A lower bound worked in full for H₂BNHCHCH₂ with B–N at 2.8 Å, (4e, 4o)

The model geometry is planar Cs, with these bond lengths in Å: C1–C2 1.33; C2–N 1.38; B–N 1.39; C1–H1 1.07; C1–H2 1.08; C2–H3 1.08; N–H4 1.01; B–H5 1.17; B–H6 1.17. Angles: N–C2–C1 124°, B–N–C2 127°, H3–C2–C1 122°, H1–C1–C2 121°, H2–C1–C2 122°, H4–N–C2 112°, H5–B–N 119°, H6–B–N 119°. Dihedrals: B–N–C2–C1 180°, N–C2–C1–H1 180°, H5–B–N–C2 0°. From there B–N is set to 2.8 Å, the pieces moving rigidly. H is the Coulomb Hamiltonian of 4 electrons in the 4 natural orbitals of a ¹A′ CASSCF/6-31G solution, with 13 inner orbitals (12 a′, 1 a″) kept full.

Orbitals (Cs labels; main atomic weights; outer means beyond the valence shells):
1 (a″): π on N; N 2p 86%, C1 2p 11%
2 (a′): σ(B–N); N 2p 49%, B 2p 28%
3 (a′): σ*(B–N); B 2p 47%, N 2p 28%
4 (a″): partly outer N p

With E_pq = Σ_σ a†_pσ a_qσ, and leaving out the constant energy of the nuclei and inner orbitals, H = Σ h_pq E_pq + ½ Σ (pq|rs)(E_pq E_rs − δ_qr E_ps). The integrals below, rounded to whole millihartrees (mEh), define this finite model, whose lower bounds say nothing about the continuum. Those not related to them by permutation symmetry are zero.
h₁₁ = −1713, h₂₂ = −1669, h₃₃ = −1362, h₄₄ = −915, h₁₄ = −390, h₂₃ = −452
(11|11) = 557, (22|22) = 470, (33|33) = 450, (44|44) = 438, (11|22) = 420, (11|33) = 371, (11|44) = 473, (22|33) = 439, (22|44) = 365, (33|44) = 330
(12|12) = 28, (13|13) = 18, (14|14) = 130, (23|23) = 175, (24|24) = 12, (34|34) = 13
(11|14) = 170, (11|23) = 173, (12|13) = 21, (12|24) = 10, (12|34) = 16, (13|24) = 12, (13|34) = 13, (14|22) = 114, (14|23) = 88, (14|33) = 103, (14|44) = 134, (22|23) = 101, (23|33) = 44, (23|44) = 138, (24|34) = 9

Enclose its lowest singlet energy E by a trial state and a certificate short enough to check.

Energy bounds are rounded outwards (lower ones down, upper ones up), and floors on eigenvalues and the certificate's constant are rounded down. Gaps come from the printed energies.

The determinant Φ with occupations |2200⟩ has E₀ = 2h₁₁ + 2h₂₂ + (11|11) + (22|22) + 4(11|22) − 2(12|12) = −4113. These orthogonal functions have its spin:
E₃₂²Φ/2, with coupling to Φ (23|23) = 175, lies −2h₂₂ + 2h₃₃ − (22|22) + (33|33) − 4(11|22) + 4(11|33) + 2(12|12) − 2(13|13) = 418 above it
E₄₁²Φ/2, with coupling to Φ (14|14) = 130, lies −2h₁₁ + 2h₄₄ − (11|11) + (44|44) − 4(11|22) + 4(22|44) + 2(12|12) − 2(24|24) = 1289 above it
E₃₂E₄₁Φ, with squared norm 4 and coupling to Φ −2(13|24) + 4(14|23) = 328
E₃₁²E₄₂²Φ/4, with coupling to Φ 0
On Φ and these, H − E₀ has the lower triangle [0; 175, 418; 130, 0, 1289; 328, 320, 320, 4486; 0, 130, 175, 328, 1741]. The coefficients 1, −0.33, −0.09, −0.04, 0.04 give E ≤ −4113 − 94.2053/1.125 ≤ −4196.73. Full CI, which is numerically exact, gives E ≤ −4198.833, so the correlation energy E₀ − E is 85.833 mEh.

On 4 electrons, H is a sum over pairs of K = (h + h′)/3 + v, where h and h′ act on the pair's two electrons and v is their repulsion. A singlet has on average 3 singlet and 3 triplet pairs. Each costs at least K's lowest eigenvalue for its spin (the D condition). The normalized pair 11 has 2×(−1713)/3 + 557 = −585.0, and 12 has (−1713 − 1669)/3 + 420 ± 28. Here are K's blocks, as rounded lower triangles, each with a floor on its eigenvalues that was proved by exact elimination.
Singlet 11, 14, 22, 23, 33, 44: [−585.0; 56.6, −273.0; 28.0, 14.1, −642.7; 29.7, 28.0, −70.2, −396.3; 18.0, 18.4, 175.0, −150.8, −458.0; 130.0, 5.7, 12.0, 12.7, 13.0, −172.0] ≥ −750.5
Singlet 12, 13, 24, 34: [−679.3; 43.3, −636.0; −6.0, 104.0, −484.3; 100.0, −14.0, −3.7, −416.0] ≥ −745.9
Triplet 12, 13, 24, 34: [−735.3; 1.3, −672.0; 26.0, −72.0, −508.3; −76.0, 40.0, −21.7, −442.0] ≥ −759.7
Triplet 14, 23: [−533.0; 4.0, −746.3] ≥ −746.5
So E ≥ −3×750.5 − 3×759.7 = −4530.6, a gap of 387% of the correlation energy.

Holes give the Q condition. The full shell has the Fock elements F₁₁ = −1713 + 557 + 2×420 − 28 + 2×371 − 18 + 2×473 − 130 = 1196, F₂₂ = −1669 + 470 + 2×420 − 28 + 2×439 − 175 + 2×365 − 12 = 1034, F₃₃ = −1362 + 450 + 2×371 − 18 + 2×439 − 175 + 2×330 − 13 = 1162, F₄₄ = −915 + 438 + 2×473 − 130 + 2×365 − 12 + 2×330 − 13 = 1704, F₁₄ = 325 and F₂₃ = 285, and the energy tr(h + F) = −563. Its 4 holes have −F for h and the same repulsion, and form 3 singlet and 3 triplet pairs.
Singlet 11, 14, 22, 23, 33, 44: [−240.3; 87.2, −363.7; 28.0, 14.1, −219.3; 29.7, 28.0, 8.5, −118.0; 18.0, 18.4, 175.0, −72.1, −324.7; 130.0, 36.3, 12.0, 12.7, 13.0, −698.0] ≥ −733.0
Singlet 12, 13, 24, 34: [−295.3; 99.0, −397.0; 15.7, 104.0, −535.7; 100.0, 7.7, 52.0, −612.3] ≥ −672.2
Triplet 12, 13, 24, 34: [−351.3; 57.0, −433.0; 4.3, −72.0, −559.7; −76.0, 18.3, 34.0, −638.3] ≥ −680.4
Triplet 14, 23: [−623.7; 4.0, −468.0] ≥ −623.9
So E ≥ −563 − 3×733.0 − 3×680.4 = −4803.2, a gap of 704%.

Subtracting squares first does better. Let γ_pq = ⟨E_pq⟩ and Γ_pq,rs = Σ_στ ⟨a†_pσ a†_qτ a_sτ a_rσ⟩ = Γ_qp,sr = Γ_rs,pq in a real state, so that ⟨H⟩ = Σ h_pq γ_pq + ½ Σ (pr|qs) Γ_pq,rs. ‖B‖² is ⟨B†B⟩ summed over any spin components, P†_pq = a†_p↑a†_q↓ + a†_q↑a†_p↓ (one term if p = q), and σ_pq = a†_p σ a_q with Pauli's matrices.
s₁ = ‖E₁₄ + 0.57E₂₃ + 0.3E₃₂ + 0.19E₄₁‖² = 0.0361γ₁₁ + 0.09γ₂₂ + 0.3249γ₃₃ + γ₄₄ + 1.0361Γ₁₄,₄₁ + 0.4149Γ₂₃,₃₂ + 0.38Γ₁₁,₄₄ + 0.8166Γ₁₂,₄₃ + 1.254Γ₁₃,₄₂ + 0.342Γ₂₂,₃₃
s₂ = ‖P†₂₃ + 0.49P†₁₁ + 0.33P†₁₄‖² = 2.4579 − 0.349γ₁₁ − γ₂₂ − γ₃₃ − 0.1089γ₄₄ − 0.3234γ₁₄ + 0.12005Γ₁₁,₁₁ + 0.1089Γ₁₄,₁₄ + 0.1089Γ₁₄,₄₁ + Γ₂₃,₂₃ + Γ₂₃,₃₂ + 0.3234Γ₁₁,₁₄ + 0.98Γ₁₁,₂₃ + 0.66Γ₁₄,₂₃ + 0.66Γ₁₄,₃₂
s₃ = ‖P†₂₂ + 0.32P†₃₃ − 0.08P†₂₃‖² = 1.1152 − 1.0064γ₂₂ − 0.1088γ₃₃ + 0.2112γ₂₃ + 0.5Γ₂₂,₂₂ + 0.0064Γ₂₃,₂₃ + 0.0064Γ₂₃,₃₂ + 0.0512Γ₃₃,₃₃ − 0.16Γ₂₂,₂₃ + 0.32Γ₂₂,₃₃ − 0.0512Γ₂₃,₃₃
s₄ = ‖P†₁₂ + 0.56P†₁₃ + 0.2P†₃₄‖² = 2.7072 − 1.3136γ₁₁ − γ₂₂ − 0.3536γ₃₃ − 0.04γ₄₄ − 0.224γ₁₄ − 1.12γ₂₃ + Γ₁₂,₁₂ + Γ₁₂,₂₁ + 0.3136Γ₁₃,₁₃ + 0.3136Γ₁₃,₃₁ + 0.04Γ₃₄,₃₄ + 0.04Γ₃₄,₄₃ + 1.12Γ₁₂,₁₃ + 1.12Γ₁₂,₃₁ + 0.4Γ₁₂,₃₄ + 0.4Γ₁₂,₄₃ + 0.224Γ₁₃,₃₄ + 0.224Γ₁₃,₄₃
s₅ = ‖P†₁₁ + 0.15P†₂₂ + 0.13P†₄₄ + 0.08P†₃₃‖² = 1.0458 − γ₁₁ − 0.0225γ₂₂ − 0.0064γ₃₃ − 0.0169γ₄₄ + 0.5Γ₁₁,₁₁ + 0.01125Γ₂₂,₂₂ + 0.0032Γ₃₃,₃₃ + 0.00845Γ₄₄,₄₄ + 0.15Γ₁₁,₂₂ + 0.08Γ₁₁,₃₃ + 0.13Γ₁₁,₄₄ + 0.012Γ₂₂,₃₃ + 0.0195Γ₂₂,₄₄ + 0.0104Γ₃₃,₄₄
s₆ = ‖σ₂₂ + 0.27σ₁₁ − 0.18σ₁₄‖² = 0.2187γ₁₁ + 3γ₂₂ + 0.0972γ₄₄ − 0.2916γ₁₄ − 0.2187Γ₁₁,₁₁ − 0.54Γ₁₂,₁₂ − 1.08Γ₁₂,₂₁ − 0.0648Γ₁₄,₁₄ − 0.0324Γ₁₄,₄₁ − 3Γ₂₂,₂₂ + 0.2916Γ₁₁,₁₄ + 0.72Γ₁₂,₂₄ + 0.36Γ₁₂,₄₂
s₇ = ‖σ₃₃ + 0.29σ₂₃ − 0.17σ₁₁ + 0.15σ₁₄‖² = 0.0867γ₁₁ + 3.2523γ₃₃ + 0.0675γ₄₄ − 0.153γ₁₄ − 0.0867Γ₁₁,₁₁ + 0.34Γ₁₃,₁₃ + 0.68Γ₁₃,₃₁ − 0.045Γ₁₄,₁₄ − 0.0225Γ₁₄,₄₁ − 0.1682Γ₂₃,₂₃ − 0.0841Γ₂₃,₃₂ − 3Γ₃₃,₃₃ + 0.153Γ₁₁,₁₄ + 0.0986Γ₁₂,₁₃ + 0.1972Γ₁₂,₃₁ − 0.174Γ₁₃,₂₄ − 0.6Γ₁₃,₃₄ − 0.087Γ₁₃,₄₂ − 0.3Γ₁₃,₄₃ − 1.74Γ₂₃,₃₃
s₈ = ‖σ₁₄ − 0.37σ₁₁ − 0.18σ₂₃ − 0.16σ₃₃‖² = 0.4107γ₁₁ + 0.174γ₃₃ + 3γ₄₄ − 2.22γ₁₄ − 0.4107Γ₁₁,₁₁ − 0.1184Γ₁₃,₁₃ − 0.2368Γ₁₃,₃₁ − 2Γ₁₄,₁₄ − Γ₁₄,₄₁ − 0.0648Γ₂₃,₂₃ − 0.0324Γ₂₃,₃₂ − 0.0768Γ₃₃,₃₃ + 2.22Γ₁₁,₁₄ − 0.1332Γ₁₂,₁₃ − 0.2664Γ₁₂,₃₁ + 0.72Γ₁₃,₂₄ + 0.64Γ₁₃,₃₄ + 0.36Γ₁₃,₄₂ + 0.32Γ₁₃,₄₃ − 0.1728Γ₂₃,₃₃
s₉ = ‖E₁₄ + 0.13E₃₂ + 0.13E₄₁ − 0.1E₃₃‖² = 0.0169γ₁₁ + 0.0169γ₂₂ + 0.01γ₃₃ + γ₄₄ − 0.026γ₂₃ + 1.0169Γ₁₄,₄₁ + 0.0169Γ₂₃,₃₂ + 0.01Γ₃₃,₃₃ + 0.26Γ₁₁,₄₄ + 0.26Γ₁₂,₄₃ + 0.0338Γ₁₃,₄₂ − 0.226Γ₁₃,₄₃ − 0.026Γ₂₃,₃₃

In ⟨H⟩ − 139s₁ − 44.3s₂ − 235.1s₃ − 46.2s₄ − 167s₅ − 27.2s₆ − 5s₇ − 37s₈ − 122s₉, these coefficients change:
constant: −2.4579×44.3 − 1.1152×235.1 − 2.7072×46.2 − 1.0458×167 ≥ −670.79
γ₁₁: −1713 − 0.0361×139 + 0.349×44.3 + 1.3136×46.2 + 167 − 0.2187×27.2 − 0.0867×5 − 0.4107×37 − 0.0169×122 ≈ −1498.51
γ₂₂: −1669 − 0.09×139 + 44.3 + 1.0064×235.1 + 46.2 + 0.0225×167 − 3×27.2 − 0.0169×122 ≈ −1434.31
γ₃₃: −1362 − 0.3249×139 + 44.3 + 0.1088×235.1 + 0.3536×46.2 + 0.0064×167 − 3.2523×5 − 0.174×37 − 0.01×122 ≈ −1343.8
γ₄₄: −915 − 139 + 0.1089×44.3 + 0.04×46.2 + 0.0169×167 − 0.0972×27.2 − 0.0675×5 − 3×37 − 122 ≈ −1280.49
γ₁₄: −780 + 0.3234×44.3 + 0.224×46.2 + 0.2916×27.2 + 0.153×5 + 2.22×37 ≈ −664.49
γ₂₃: −904 − 0.2112×235.1 + 1.12×46.2 + 0.026×122 ≈ −898.74
Γ₁₁,₁₁: 278.5 − 0.12005×44.3 − 0.5×167 + 0.2187×27.2 + 0.0867×5 + 0.4107×37 ≈ 211.26
Γ₁₂,₁₂: 420 − 46.2 + 0.54×27.2 ≈ 388.49
Γ₁₂,₂₁: 28 − 46.2 + 1.08×27.2 ≈ 11.18
Γ₁₃,₁₃: 371 − 0.3136×46.2 − 0.34×5 + 0.1184×37 ≈ 359.19
Γ₁₃,₃₁: 18 − 0.3136×46.2 − 0.68×5 + 0.2368×37 ≈ 8.87
Γ₁₄,₁₄: 473 − 0.1089×44.3 + 0.0648×27.2 + 0.045×5 + 2×37 ≈ 544.16
Γ₁₄,₄₁: 130 − 1.0361×139 − 0.1089×44.3 + 0.0324×27.2 + 0.0225×5 + 37 − 1.0169×122 ≈ −104.91
Γ₂₂,₂₂: 235 − 0.5×235.1 − 0.01125×167 + 3×27.2 ≈ 197.17
Γ₂₃,₂₃: 439 − 44.3 − 0.0064×235.1 + 0.1682×5 + 0.0648×37 ≈ 396.43
Γ₂₃,₃₂: 175 − 0.4149×139 − 44.3 − 0.0064×235.1 + 0.0841×5 + 0.0324×37 − 0.0169×122 ≈ 71.08
Γ₃₃,₃₃: 225 − 0.0512×235.1 − 0.0032×167 + 3×5 + 0.0768×37 − 0.01×122 ≈ 229.05
Γ₃₄,₃₄: 330 − 0.04×46.2 ≈ 328.15
Γ₃₄,₄₃: 13 − 0.04×46.2 ≈ 11.15
Γ₄₄,₄₄: 219 − 0.00845×167 ≈ 217.59
Γ₁₁,₁₄: 340 − 0.3234×44.3 − 0.2916×27.2 − 0.153×5 − 2.22×37 ≈ 234.84
Γ₁₁,₂₂: 28 − 0.15×167 = 2.95
Γ₁₁,₂₃: 42 − 0.98×44.3 ≈ −1.41
Γ₁₁,₃₃: 18 − 0.08×167 = 4.64
Γ₁₁,₄₄: 130 − 0.38×139 − 0.13×167 − 0.26×122 = 23.75
Γ₁₂,₁₃: 346 − 1.12×46.2 − 0.0986×5 + 0.1332×37 ≈ 298.69
Γ₁₂,₂₄: 20 − 0.72×27.2 ≈ 0.42
Γ₁₂,₃₁: 42 − 1.12×46.2 − 0.1972×5 + 0.2664×37 ≈ −0.87
Γ₁₂,₃₄: 24 − 0.4×46.2 = 5.52
Γ₁₂,₄₂: 228 − 0.36×27.2 ≈ 218.21
Γ₁₂,₄₃: 176 − 0.8166×139 − 0.4×46.2 − 0.26×122 ≈ 12.29
Γ₁₃,₂₄: 32 + 0.174×5 − 0.72×37 = 6.23
Γ₁₃,₃₄: 26 − 0.224×46.2 + 0.6×5 − 0.64×37 ≈ −5.03
Γ₁₃,₄₂: 176 − 1.254×139 + 0.087×5 − 0.36×37 − 0.0338×122 ≈ −15.31
Γ₁₃,₄₃: 206 − 0.224×46.2 + 0.3×5 − 0.32×37 + 0.226×122 ≈ 212.88
Γ₁₄,₂₃: 32 − 0.66×44.3 ≈ 2.76
Γ₁₄,₃₂: 24 − 0.66×44.3 ≈ −5.24
Γ₂₂,₂₃: 202 + 0.16×235.1 ≈ 239.62
Γ₂₂,₃₃: 175 − 0.342×139 − 0.32×235.1 − 0.012×167 ≈ 50.23
Γ₂₂,₄₄: 12 − 0.0195×167 ≈ 8.74
Γ₂₃,₃₃: 88 + 0.0512×235.1 + 1.74×5 + 0.1728×37 + 0.026×122 ≈ 118.3
Γ₃₃,₄₄: 13 − 0.0104×167 ≈ 11.26
Sharing each, unrounded, among its equal moments gives new integrals, and a new K.
Singlet 11, 14, 22, 23, 33, 44: [−576.49; 9.43, −487.08; 2.95, 14.14, −561.86; −1.00, −1.24, −42.40, −458.52; 4.64, 18.38, 50.23, −128.18, −437.76; 23.75, 32.88, 8.74, 12.73, 11.26, −418.48] ≥ −580.97
Singlet 12, 13, 24, 34: [−577.94; −0.88, −579.37; −1.44, −4.54, −527.93; 8.91, −6.82, −2.79, −535.46] ≥ −580.97
Triplet 12, 13, 24, 34: [−600.29; −0.01, −597.12; 1.85, 10.77, −551.93; −3.39, 1.79, −20.79, −557.76] ≥ −600.72
Triplet 14, 23: [−277.26; 4.00, −600.68] ≥ −600.74
So E ≥ −670.79 − 3×580.97 − 3×600.74 = −4215.92, a gap of 20%, and with the short trial state −4215.92 ≤ E ≤ −4196.73.

What each square buys, with the weights optimized afresh each time:
square | E ≥ with those up to it | E ≥ with all but it
s₁ | −4406 | −4359.6
s₂ | −4382.0 | −4240.5
s₃ | −4346.4 | −4278.0
s₄ | −4314.0 | −4281.2
s₅ | −4291.2 | −4290.6
s₆ | −4249.4 | −4266.3
s₇ | −4241.2 | −4230.3
s₈ | −4231.8 | −4241.2
s₉ | −4215.3 | −4231.8

A semidefinite program over all squares of aa, a†a† and a†a (DQG) certifies −4201.84 (a gap of 3.5%, in 0.02 s). Adding T1 and T2′, the sums of two squares of cubic operators whose three-electron terms cancel, gives −4198.927 (a gap of 0.11%, in 0.04 s).